Density-matrix bounds for HGeP as the Ge–P bond stretches, (8e, 8o)

The model geometry is linear, with these bond lengths in Å: Ge–P 2.00; Ge–H 1.53. From there Ge–P is set to r = 1.7, 2, 2.4, 2.9, 3.4, 4 and 5 Å, the pieces moving rigidly. At each point H is the Coulomb Hamiltonian of 8 electrons in the 8 natural orbitals of a ¹A₁ CASSCF/def2-SVP solution, with 20 inner orbitals (11 a₁, 1 a₂, 4 b₁, 4 b₂) kept full. This finite model is defined by its integrals in double precision, and its lower bounds say nothing about the continuum.

Orbitals at 2 Å (C2v labels; main atomic weights):
1 (a₁): σ(Ge–H); Ge 4s 44%, H 1s 35%
2 (a₁): σ(Ge–P); P 3p 47%, Ge 4p 26%
3 (b₁), 4 (b₂): π(Ge–P); P 3p 57%, Ge 4p 42%
5 (b₁), 6 (b₂): π*(Ge–P); Ge 4p 57%, P 3p 43%
7 (a₁): σ*(Ge–P, Ge–H); Ge 4s 39%, P 3p 28%, H 1s 27%
8 (a₁): σ*(Ge–P, Ge–H); Ge 4p 46%, H 1s 21%, non-valence 10%

E(r) is H's lowest singlet eigenvalue, in millihartree (mEh) from −2416.243 hartree. The correlation energy will mean its depth below the restricted Hartree–Fock solution of H that is reached from Φ, the closed-shell determinant of these orbitals with most weight in that state. How do the lower bounds hold up along this path, and do MP2 or coupled cluster fall below them?

Energy bounds are rounded outwards (lower ones down, upper ones up), and MP2, CCSD and CCSD(T) energies towards E. The bounds' gaps, and the percentages that follow, come from the printed numbers.

⟨H⟩ is linear in the one- and two-electron density matrices (the moments), so its minimum under conditions that every state obeys is a lower bound, here certified in interval arithmetic. The minimizing moments are called the optimum. With annihilators a, occupations n = a†a and their total N, ⟨B†B⟩ ≥ 0 for any linear combination B of monomials aa (D), a†a† (Q) or a†a (G). For aaa (T1) or a†aa (T2), the three-electron terms cancel in ⟨B†B + BB†⟩ ≥ 0. The moments are spin-invariant, and obey the sum rules ⟨X(N − 8)⟩ = ⟨XS_z⟩ = 0 for X = 1 or a†a.

Full CI gives the trial state Ψ (¹A₁), which is numerically exact, so the gaps below are the lower bounds' own slack.
r | natural occupations | weight of Φ | correlation energy | E ≤
1.7 Å | 1.98 1.97 1.95 1.95 0.05 0.05 0.04 0.01 | 0.92 | 77.6 | −3.796
2 Å | 1.97 1.95 1.91 1.91 0.09 0.09 0.06 0.01 | 0.88 | 101 | −101.541
2.4 Å | 1.97 1.91 1.81 1.81 0.19 0.19 0.10 0.02 | 0.77 | 136 | −70.11
2.9 Å | 1.97 1.79 1.57 1.57 0.43 0.43 0.22 0.02 | 0.54 | 160 | −3.79
3.4 Å | 1.97 1.50 1.25 1.25 0.75 0.75 0.52 0.02 | 0.25 | 173 | 30.14
4 Å | 1.97 1.22 1.07 1.07 0.93 0.93 0.79 0.03 | 0.11 | 193 | 40.283
5 Å | 1.97 1.05 1.01 1.01 0.99 0.99 0.95 0.03 | 0.07 | 214 | 42.610

Lower bounds, with each gap as a share of the correlation energy:
r | DQ | DQG | DQG+T1 | DQG+T1+T2
1.7 Å | −344 (438%) | −12.95 (12%) | −7.31 (4.5%) | −4.259 (0.60%)
2 Å | −596 (490%) | −114.50 (13%) | −107.25 (5.7%) | −102.540 (0.99%)
2.4 Å | −798 (535%) | −88.17 (13%) | −79.82 (7.1%) | −72.49 (1.8%)
2.9 Å | −979 (610%) | −28.2 (15%) | −16.19 (7.8%) | −8.10 (2.7%)
3.4 Å | −1098 (652%) | 8.1 (13%) | 21.73 (4.9%) | 27.79 (1.4%)
4 Å | −1199 (642%) | 28.06 (6.3%) | 37.61 (1.4%) | 39.812 (0.24%)
5 Å | −1326 (640%) | 35.50 (3.3%) | 41.715 (0.42%) | 42.522 (0.041%)
mean seconds | 0.1 | 0.2 | 0.5 | 2.9

Next is the DQG optimum, uncertified. An eigenvalue is the least value of a condition's mean square over B with coefficients of norm 1 (– if above −10⁻⁵). At 3.4 Å another singlet is so close that the optimum may resemble a mixture of states.
r | DQG gap | largest difference from Ψ's occupations | T1 eigenvalue | T2 eigenvalue | gap closed by T1
1.7 Å | 9.154 | 0.010 | −0.0089 | −0.012 | 62%
2 Å | 12.959 | 0.016 | −0.012 | −0.016 | 56%
2.4 Å | 18.06 | 0.020 | −0.022 | −0.027 | 46%
2.9 Å | 24.41 | 0.031 | −0.042 | −0.057 | 49%
3.4 Å | 22.04 | 0.13 | −0.089 | −0.12 | 62%
4 Å | 12.223 | 0.17 | −0.10 | −0.17 | 78%
5 Å | 7.11 | 0.077 | −0.092 | −0.16 | 87%

At 2 Å, Ψ has the leading weights |22220000⟩ 0.878, |22022000⟩ 0.022, |22200200⟩ 0.022 (digits are occupations of that point's natural orbitals, in order). The DQG optimum violates T2, for example on orbitals 1 [σ(Ge–H)], 3, 4 [π(Ge–P)] and 5, 6 [π*(Ge–P)]. Take B₁ = a†₆↑a₃↑a₁↑, B₂ = a†₁↓a₅↓a₄↑ and B₃ = a†₄↓a₅↓a₁↑, with {B₁†, B₂} = 0 (braces are anticommutators).
rounded mean of | Ψ | DQG
{B₁†, B₁} = n₁↑n₃↑(1−n₆↑) + (1−n₁↑)(1−n₃↑)n₆↑ = n₆↑ + n₁↑n₃↑ − n₁↑n₆↑ − n₃↑n₆↑ | 0.9041 | 0.9013
{B₂†, B₂} = (1−n₁↓)n₄↑n₅↓ + n₁↓(1−n₄↑)(1−n₅↓) | 0.0350 | 0.0415
{B₃†, B₃} = n₁↑(1−n₄↓)n₅↓ + (1−n₁↑)n₄↓(1−n₅↓) | 0.0165 | 0.0042
{B₁†, B₃} = −[n₁↑ + (1−n₁↑)]a†₃↑a†₄↓a₆↑a₅↓ = −a†₃↑a†₄↓a₆↑a₅↓ | 0.0479 | 0.0619
{B₂†, B₃} = −[n₅↓ + (1−n₅↓)]a†₄↑a†₄↓a₁↓a₁↑ = −a†₄↑a†₄↓a₁↓a₁↑ | −0.0053 | −0.0116
For B = B₁ − 3B₂ − 10B₃, the last column gives ⟨B†B + BB†⟩ = 0.9013 + 9×0.0415 + 100×0.0042 − 20×0.0619 − 60×0.0116 = −0.2392, against 1.5931 in Ψ. Alone, this 3×3 block gives E ≥ −114.48, closing 0.2% of the gap.

That optimum also violates T1, for example on orbitals 1 [σ(Ge–H)], 3 [π(Ge–P)] and 5 [π*(Ge–P)]. Take B₁ = a₅↑a₁↓a₁↑ and B₂ = a₅↑a₃↓a₃↑.
rounded mean of | Ψ | DQG
{B₁†, B₁} = n₁↑n₁↓n₅↑ + (1−n₁↑)(1−n₁↓)(1−n₅↑) = 1 − n₁↑ − n₁↓ − n₅↑ + n₁↑n₁↓ + n₁↑n₅↑ + n₁↓n₅↑ | 0.0491 | 0.0445
{B₂†, B₂} = n₃↑n₃↓n₅↑ + (1−n₃↑)(1−n₃↓)(1−n₅↑) | 0.0028 | 0.0003
{B₁†, B₂} = [n₅↑ + (1−n₅↑)]a†₁↑a†₁↓a₃↓a₃↑ = a†₁↑a†₁↓a₃↓a₃↑ | 0.0053 | 0.0116
In the last column the cross term's size exceeds the Cauchy–Schwarz limit √(0.0445×0.0003) = 0.0037. For B = B₁ − 3B₂, ⟨B†B + BB†⟩ = 0.0445 + 9×0.0003 − 6×0.0116 = −0.0224, against 0.0425 in Ψ. Alone, this 2×2 block gains next to nothing.

At 2.9 Å, where the DQG gap is largest in mEh, Ψ has the leading weights |22220000⟩ 0.542, |22022000⟩ 0.087, |22200200⟩ 0.087. The DQG optimum violates T1, for example on orbitals 3 [π(Ge–P)], 5 [π*(Ge–P)] and 7 [σ*(Ge–P)]. Take B₁ = a₇↓a₇↑a₅↑ and B₂ = a₅↑a₃↓a₃↑.
rounded mean of | Ψ | DQG
{B₁†, B₁} = n₅↑n₇↑n₇↓ + (1−n₅↑)(1−n₇↑)(1−n₇↓) = 1 − n₅↑ − n₇↑ − n₇↓ + n₅↑n₇↑ + n₅↑n₇↓ + n₇↑n₇↓ | 0.695 | 0.701
{B₂†, B₂} = n₃↑n₃↓n₅↑ + (1−n₃↑)(1−n₃↓)(1−n₅↑) | 0.005 | −0.001
{B₁†, B₂} = [n₅↑ + (1−n₅↑)]a†₇↑a†₇↓a₃↓a₃↑ = a†₇↑a†₇↓a₃↓a₃↑ | −0.048 | −0.101
The last column's −0.001 for B₂ is already impossible, and the cross term makes it worse. For B = B₁ + 5B₂, ⟨B†B + BB†⟩ = 0.701 − 25×0.001 − 10×0.101 = −0.334, against 0.340 in Ψ. Alone, this 2×2 block gives E ≥ −28.0, closing 0.8% of the gap.

That optimum also violates T2, for example on orbitals 2 [σ(Ge–P)], 4 [π(Ge–P)], 5, 6 [π*(Ge–P)] and 7 [σ*(Ge–P)]. Take B₁ = a†₅↓a₇↑a₂↑ and B₂ = a†₅↓a₆↑a₄↑.
rounded mean of | Ψ | DQG
{B₁†, B₁} = n₂↑(1−n₅↓)n₇↑ + (1−n₂↑)n₅↓(1−n₇↑) = n₅↓ − n₂↑n₅↓ + n₂↑n₇↑ − n₅↓n₇↑ | 0.023 | 0.024
{B₂†, B₂} = n₄↑(1−n₅↓)n₆↑ + (1−n₄↑)n₅↓(1−n₆↑) | 0.015 | 0.000
{B₁†, B₂} = [(1−n₅↓) + n₅↓]a†₂↑a†₇↑a₆↑a₄↑ = a†₂↑a†₇↑a₆↑a₄↑ | 0.009 | 0.016
In the last column B₂ has a mean square of about zero, which by Cauchy–Schwarz leaves no room for such a cross term. For B = B₁ − 2B₂, ⟨B†B + BB†⟩ = 0.024 + 4×0.000 − 4×0.016 = −0.040, against 0.047 in Ψ. Alone, this 2×2 block gains next to nothing.

At 5 Å, Ψ has the leading weights |22111100⟩ 0.088, |21121010⟩ 0.083, |21210110⟩ 0.083. The DQG optimum violates T1, for example on orbitals 3, 4 [π(Ge–P)] and 5 [π*(Ge–P)]. Take B₁ = a₄↓a₄↑a₃↑ and B₂ = a₅↓a₅↑a₃↑.
rounded mean of | Ψ | DQG
{B₁†, B₁} = n₃↑n₄↑n₄↓ + (1−n₃↑)(1−n₄↑)(1−n₄↓) = 1 − n₃↑ − n₄↑ − n₄↓ + n₃↑n₄↑ + n₃↑n₄↓ + n₄↑n₄↓ | 0.333 | 0.244
{B₂†, B₂} = n₃↑n₅↑n₅↓ + (1−n₃↑)(1−n₅↑)(1−n₅↓) | 0.000 | −0.006
{B₁†, B₂} = [n₃↑ + (1−n₃↑)]a†₄↑a†₄↓a₅↓a₅↑ = a†₄↑a†₄↓a₅↓a₅↑ | 0.000 | −0.112
The last column's −0.006 for B₂ is already impossible, and the cross term makes it worse. For B = B₁ + 2B₂, ⟨B†B + BB†⟩ = 0.244 − 4×0.006 − 4×0.112 = −0.228, against 0.333 in Ψ. Alone, this 2×2 block gains next to nothing.

MP2, CCSD (iterated from the CISD amplitudes) and CCSD(T) are floating-point values for the same H, on the restricted Hartree–Fock solution that Φ relaxes to. A ? means that the printed bounds do not decide. Unmarked values lie above E.
r | HOMO–LUMO gap (hartree) | MP2 | CCSD | CCSD(T)
1.7 Å | 0.52 | 11.8 | −2.64 | −3.21
2 Å | 0.41 | −86.0 | −99.2 | −100.07
2.4 Å | 0.31 | −51.4 | −63.9 | −67.4
2.9 Å | 0.23 | 71.7 | 14.7 | −5.9 ?
3.4 Å | 0.18 | 131.1 | 63.0 | 58.3
4 Å | 0.14 | 152.3 | 72.2 | 71.2
5 Å | 0.11 | 145.9 | 71.6 | 71.4
None of the values shown falls below a lower bound.

One point's lower bound and another's upper bound enclose E(5 Å) − E(2 Å), which the trial energies put at 144.151.
conditions | at least | at most | width over that
DQG | 35.50 − (−101.541) = 137.041 | 42.610 − (−114.50) = 157.11 | 14%
DQG+T1 | 41.715 − (−101.541) = 143.256 | 42.610 − (−107.25) = 149.86 | 4.6%
DQG+T1+T2 | 42.522 − (−101.541) = 144.063 | 42.610 − (−102.540) = 145.15 | 0.75%
DQG proves that 2 Å is the lowest of these points in this orbital space, whereas DQ cannot rule out 1.7 Å, 2.4 Å, 2.9 Å, 3.4 Å, 4 Å or 5 Å.